A donor with three different masses

The masses along x, y and z are 1, 4 and 10. In effective atomic units H = ½p_x² + 0.125p_y² + 0.05p_z² − 1/r. Enclose E, the lowest level with odd parity under x → −x, even parity under y → −y and even parity under z → −z, in the 3D continuum.

Bounds are rounded outwards (lower ones down, upper ones up). Gaps and percentages come from the printed numbers.

Lowering every inverse mass to 0.1 leaves a Coulomb level with n = 2, so E ≥ −1/(2·0.1·2²) ≥ −1.2500. The kinetic energy contains 0.05(p_x² + p_y² + p_z²), 0.075(p_x² + p_y²) and 0.375p_x². Each can take part of the charge, as a Coulomb problem in 3, 2 and 1 dimensions with n ≥ 2, 3/2 and 1. Shares in the ratio 0.4 : 0.3375 : 0.75 give E ≥ −1/2.975 ≥ −0.3362. From above, the trial function r e^(−λr) with nℓ, abs(m) = 2p, 1 has ⟨H⟩ = 0.335λ² − 0.5λ, and λ = 0.75 gives E ≤ −0.1865.

To prove E ≥ ε, show that H − ε has no negative eigenvalue. For a share t of the kinetic energy, write H − ε = [t(p² + λ²)/2 − 1/r] + W. The bracket is diagonal in the Sturmians, which are Coulomb functions with the common exponent λ and ⟨1/r⟩ = 1. Its entries are tλn − 1, with n = radial nodes + ℓ + 1, so only the first few are negative. W is a sum of squares ‖Xψ‖². Projecting each Xψ on a few Sturmians can only lower it, and leaves a finite matrix (Bazley–Fox).

Take t = 0.1, λ = 2.4 and ε = −0.2881, so that W = 0.45p_x² + 0.075p_y² + 0.0001. Drop the last term, which is positive. Let c₁ to c₈ be ψ's coefficients on (nℓ, abs(m)) = (2p, 1), (3p, 1), (4p, 1), (4f, 3), (4f, 1), (5p, 1), (5f, 3), (5f, 1). The bracket is nonnegative on all others, and on these it gives
  −0.52c₁² − 0.28c₂² − 0.04c₃² − 0.04c₄² − 0.04c₅² + 0.2c₆² + 0.2c₇² + 0.2c₈².
Projected on n ≤ 4, the term in p_x² adds
  1.269(c₁ + (33/74)c₂ − (8√10/185)c₃ − (18/37)c₄ + 0.3768c₅ − (6√5/185)c₆ − (9√2/74)c₇ + (9√30/370)c₈)²
  + 1.445(c₂ + (7√10/55)c₃ + (1/33)c₄ − (√15/165)c₅ − (4√5/55)c₆ − (3√2/11)c₇ + (3√30/55)c₈)²
  + 1.237(c₃ + (√10/42)c₄ − (√6/42)c₅ + (√2/2)c₆ + (2√5/21)c₇ − (2√3/21)c₈)²
  + 0.6171(c₄ + (√2/4)c₇)²
  + 0.6171(c₅ + (√2/4)c₈)²
  + 0.5400(c₆)²
  + 0.5400(c₇)²
  + 0.5400(c₈)².
The term in p_y² adds
  0.06857(c₁ + (3/8)c₂ − (√10/10)c₃ + (3/2)c₄ + (√15/10)c₅ − (3√5/40)c₆ + (3√2/8)c₇ + (√30/40)c₈)²
  + 0.06750(c₂ − (√5/5)c₆ + √2 c₇ + (√30/15)c₈)².
The sum has the diagonal 0.818, 1.49, 1.46, 1.04, 0.773, 1.42, 1.28, 1.01. Eliminating c₈ down to c₁ gives the pivots 1.01, 1.24, 1.33, 0.691, 0.882, 0.966, 0.650, 0.048. With no negative pivots, E ≥ −0.2881.

Now every square is projected on n ≤ N + 1 and ℓ ≤ max ℓ + 1. The upper bound is Rayleigh–Ritz's on n ≤ N, with its own λ, and both are checked in interval arithmetic.
N | max ℓ | functions | λ | t | lower | upper | gap/binding | seconds, given λ
2 | 1 | 1 | 2.4 | 0.099 | −0.298 | −0.186 | 0.50 | 0.07
3 | 2 | 2 | 1.7 | 0.099 | −0.266 | −0.186 | 0.36 | 0.07
4 | 3 | 5 | 1.9 | 0.099 | −0.246 | −0.2156 | 0.13 | 0.07
6 | 5 | 14 | 1.9 | 0.099 | −0.2286 | −0.2226 | 0.027 | 0.07
8 | 7 | 30 | 1.9 | 0.099 | −0.22578 | −0.22465 | 0.0050 | 0.08
11 | 10 | 70 | 1.9 | 0.099 | −0.225316 | −0.22509 | 0.0010 | 0.1
15 | 11 | 154 | 1.9 | 0.099 | −0.225245 | −0.225206 | 1.7e-4 | 0.2
21 | 13 | 336 | 2.5 | 0.072 | −0.2252300 | −0.2252237 | 2.8e-5 | 0.4
29 | 16 | 672 | 2 | 0.099 | −0.2252280 | −0.2252267 | 5.8e-6 | 2
The binding energy obeys 0.2252267 ≤ −E ≤ 0.2252280, and relative gaps use its lower end. The earlier lower bounds fall short of the best upper one by 455% (heaviest mass), 49% (split charge) and 28% (the worked projection).

At N = 15 and ε = −0.225245, W = 0.4505p_x² + 0.0755p_y² + 0.0005p_z² + 0.04655. Without the term in p_x², the bound is −1.03; without p_y², the bound is −0.255; without p_z², the bound is −0.22549.

Keeping only the lowest angular momenta, at N = 15 and the same λ, with t searched afresh:
max ℓ | its weight in ψ at N = 29 (uncertified) | lower | upper
1 | 0.8152 | −0.34 | −0.186
3 | 0.1555 | −0.238 | −0.2162
5 | 0.0246 | −0.2272 | −0.2232
7 | 0.0039 | −0.22556 | −0.22481
9 | 6.5e-4 | −0.225292 | −0.225139

The best Ritz function's moments (uncertified), with the first trial's in brackets, are ⟨1/r⟩ ≈ 0.450 (0.375), ⟨x²⟩ ≈ 8.25 (8.00), ⟨y²⟩ ≈ 1.07 (2.67), ⟨z²⟩ ≈ 0.584 (2.67), ⟨p_x²⟩ ≈ 0.335 (0.338), ⟨p_y²⟩ ≈ 0.272 (0.113) and ⟨p_z²⟩ ≈ 0.478 (0.113).

Varying the mass along z:
mass along z | binding at least | at most
3 | 0.19245 | 0.19246
7 | 0.21633 | 0.21635
10 | 0.22522 | 0.22523
14 | 0.23294 | 0.23297

The sector's lowest level of H + gp_z² is concave in g, and its slope is the mean ⟨p_z²⟩. So the chords between lower bounds at ±g and E ≤ −0.2252267 enclose that mean.
g | lower at g | lower at −g | mean ≥ | ≤
0.01 | −0.2207720 | −0.2304273 | 0.445 | 0.521
0.002 | −0.2242853 | −0.2262001 | 0.470 | 0.487
0.0002 | −0.2251325 | −0.2253239 | 0.471 | 0.486